Band gap of a local-pseudopotential model of virtual-crystal Al0.5In0.5Sb in the zincblende structure

The lattice is face-centred cubic (F4̄3m), with a = 6.30 Å. In conventional axes, a primitive cell has Al0.5In0.5 at (0, 0, 0), and Sb at (1/4, 1/4, 1/4). Reciprocal vectors G = (h, j, l) have integer entries that are all even or all odd, and a position τ has phase G·τ = 2π(hτ₁ + jτ₂ + lτ₃).

In eV, an electron has H = 3.79 |k + G|² + V, where |G|² = h² + j² + l², with no spin–orbit coupling and no cutoff on G. V(G) is the mean of w exp(−iG·τ) over the two atoms' positions τ. The model's form factors w vanish except at these G and their images under symmetry:

G | G² | w of Al0.5In0.5 | w of Sb
(1, 1, 1) | 3 | −1.97 | −3.6
(2, 0, 0) | 4 | −1.4 | −2.63
(2, 2, 0) | 8 | 0.48 | −0.2
(3, 1, 1) | 11 | 0.88 | 0.48

The lowest four bands Eₙ(k) are filled. Bound the gap Δ = min E₅(k) − max E₄(k) over the whole zone.

Bounds on V, |k| and the bands are rounded outwards (lower ones down, upper ones up), and scaled squared distances up. Unless stated otherwise, percentages and bounds on Δ come from the printed numbers.

Each species' structure factor gives the Fourier coefficients:

G | count | Σ exp(−iG·τ), Al0.5In0.5 | Σ exp(−iG·τ), Sb | V(G)
(1, 1, 1) | 8 | 1 | i | −0.985 − 1.8i
(2, 0, 0) | 6 | 1 | −1 | 0.615
(2, 2, 0) | 12 | 1 | 1 | 0.14
(3, 1, 1) | 24 | 1 | −i | 0.44 − 0.24i

With their counts, the sizes add up to about 33.8, and subdividing the cell proves V ≥ −14.9. Symmetry and time reversal leave 1/48 of the zone, a polyhedron with corners Γ = (0, 0, 0), L = (1/2, 1/2, 1/2), X = (1, 0, 0), U = (1, 1/4, 1/4), K = (3/4, 3/4, 0) and W = (1, 1/2, 0). There |k| ≤ 1.119, so beyond a cutoff H ≥ d(G) = 3.79(|G| − 1.119)² − 14.9. Once every d exceeds 12, the Ritz matrix minus Σ V|G⟩⟨G|V/(d − 12) over omitted waves (Schur) is a lower matrix, whose levels below 12 eV are lower bounds. Where a coarse search puts the edges, the two matrices give:

waves | next G² | least d | E₄ at Γ | E₅ at Γ
27 | 11 | 3 | ≤ 6.90, no lower bound | ≤ 8.06, no lower bound
59 | 16 | 17 | [6.30, 6.56] | [7.48, 7.75]
137 | 27 | 48 | [6.495, 6.508] | [7.6953, 7.7050]
283 | 43 | 97 | [6.502950, 6.503021] | [7.701118, 7.701173]

With 283 waves, the main points of the zone have these levels.

k | levels for V = 0 | lower bands, roughly | E₄ | E₅
Γ | 0, 11.37 (×8) | −3.3, 6.5, 6.5 | [6.50, 6.51] | [7.70, 7.71]
L | 2.84 (×2), 10.42 (×6) | −2.3, 2.0, 5.8 | [5.82, 5.83] | [8.22, 8.23]
X | 3.79 (×2), 7.58 (×4) | −1.9, 1.8, 4.8 | [4.83, 4.84] | [8.44, 8.45]
W | 4.74 (×4), 12.32 (×4) | −1.8, 2.0, 4.2 | [4.44, 4.45] | [10.88, 10.89]
U | 4.26 (×3), 8.05 (×2) | −1.9, 2.0, 4.1 | [5.11, 5.12] | [8.94, 8.95]

In between, H(k) − 3.79|k|² is affine in k. So on a tetrahedron, the top Ritz value in the centre's four valence states is convex, and its corner values bound E₄ from above. For E₅, add to the lower matrix a large multiple of the projector on the centre's four lowest states. That has rank four, so the least eigenvalue μ is still at most E₅. For any point c, μ − 3.79|k − c|² is concave in k, so its least value at the corners bounds the whole cell. With rounded entries, twelve tetrahedra give E₅ ≥ 7.25:

corners (worst 6 cells) | μ there | c | 3.79 × squared distance to c | least difference
Γ, (1/2, 0, 0), (1/2, 1/8, 1/8), (1/2, 1/4, 0) | 7.25, 8.93, 9.24, 9.59 | Γ | 0, 0.95, 1.07, 1.19 | 7.25
Γ, (1/4, 1/4, 1/4), (1/2, 1/8, 1/8), (1/2, 1/4, 0) | 7.28, 8.23, 9.26, 9.64 | Γ | 0, 0.72, 1.07, 1.19 | 7.28
Γ, (1/4, 1/4, 1/4), (3/8, 3/8, 0), (1/2, 1/4, 0) | 7.28, 8.27, 9.55, 9.79 | Γ | 0, 0.72, 1.07, 1.19 | 7.28
(1/2, 1/4, 0), L, U, W | 9.67, 7.45, 8.55, 10.47 | (0.56, 0.47, 0.47) | 1.04, 0.03, 1.11, 1.58 | 7.42
(1/2, 1/4, 0), L, K, W | 9.64, 7.46, 8.61, 10.46 | (0.52, 0.52, 0.45) | 1.05, 0.02, 1.17, 1.65 | 7.44
(1/2, 1/8, 1/8), L, U, (1/2, 1/4, 0) | 9.25, 7.56, 8.64, 9.57 | (0.56, 0.47, 0.47) | 0.92, 0.03, 1.11, 1.04 | 7.53

Conversely, E₄ ≥ 6.50295 at Γ and E₅ ≤ 7.701173 there too, so Δ ≤ 1.198223. The slack is the distance to that, as a share of its size. Now bisect the worst cell repeatedly, each half keeping its parent's bound if that is better. Here the corner values and distances aren't rounded.

tetrahedra | max E₄ ≤ | min E₅ ≥ | Δ ≥ | slack | time
3 + 3 | 9.51 | 6.59 | −2.92 | 344% | 0.5 s
12 + 12 | 7.57 | 7.25 | −0.32 | 127% | 3.4 s
50 + 50 | 6.65 | 7.64 | 0.99 | 17% | 16 s
200 + 200 | 6.5066 | 7.7011 | 1.1945 | 0.31% | 58 s
600 + 200 | 6.50304 | 7.70111 | 1.19807 | 0.013% | 77 s

So 1.19807 ≤ Δ ≤ 1.198223 eV in this model. Before rounding, the cutoff's uncertainty in the two levels behind the upper bound makes up 92% of this interval. Discarding the cells whose bounds rule them out puts the maximum within 0.07 of Γ and the minimum within 0.0022 of Γ, up to symmetry. The direct gap at Γ is at most 7.701173 − 6.50295 = 1.198223, and so within 0.000153 of Δ.

Measured from E₄ at Γ, band 5 at three of these points depends on the form factors as follows.

w set to 0 at | Γ | L | X
no shell | [1.19, 1.21] | [1.71, 1.73] | [1.93, 1.95]
G² = 3 | [0.00, 0.01] | [−0.51, −0.50] | [−3.20, −3.19]
G² = 4 | [1.08, 1.09] | [1.08, 1.09] | [1.16, 1.17]
G² = 8 | [0.76, 0.77] | [1.52, 1.53] | [1.92, 1.93]
G² = 11 | [0.00, 0.01] | [0.21, 0.22] | [0.98, 0.99]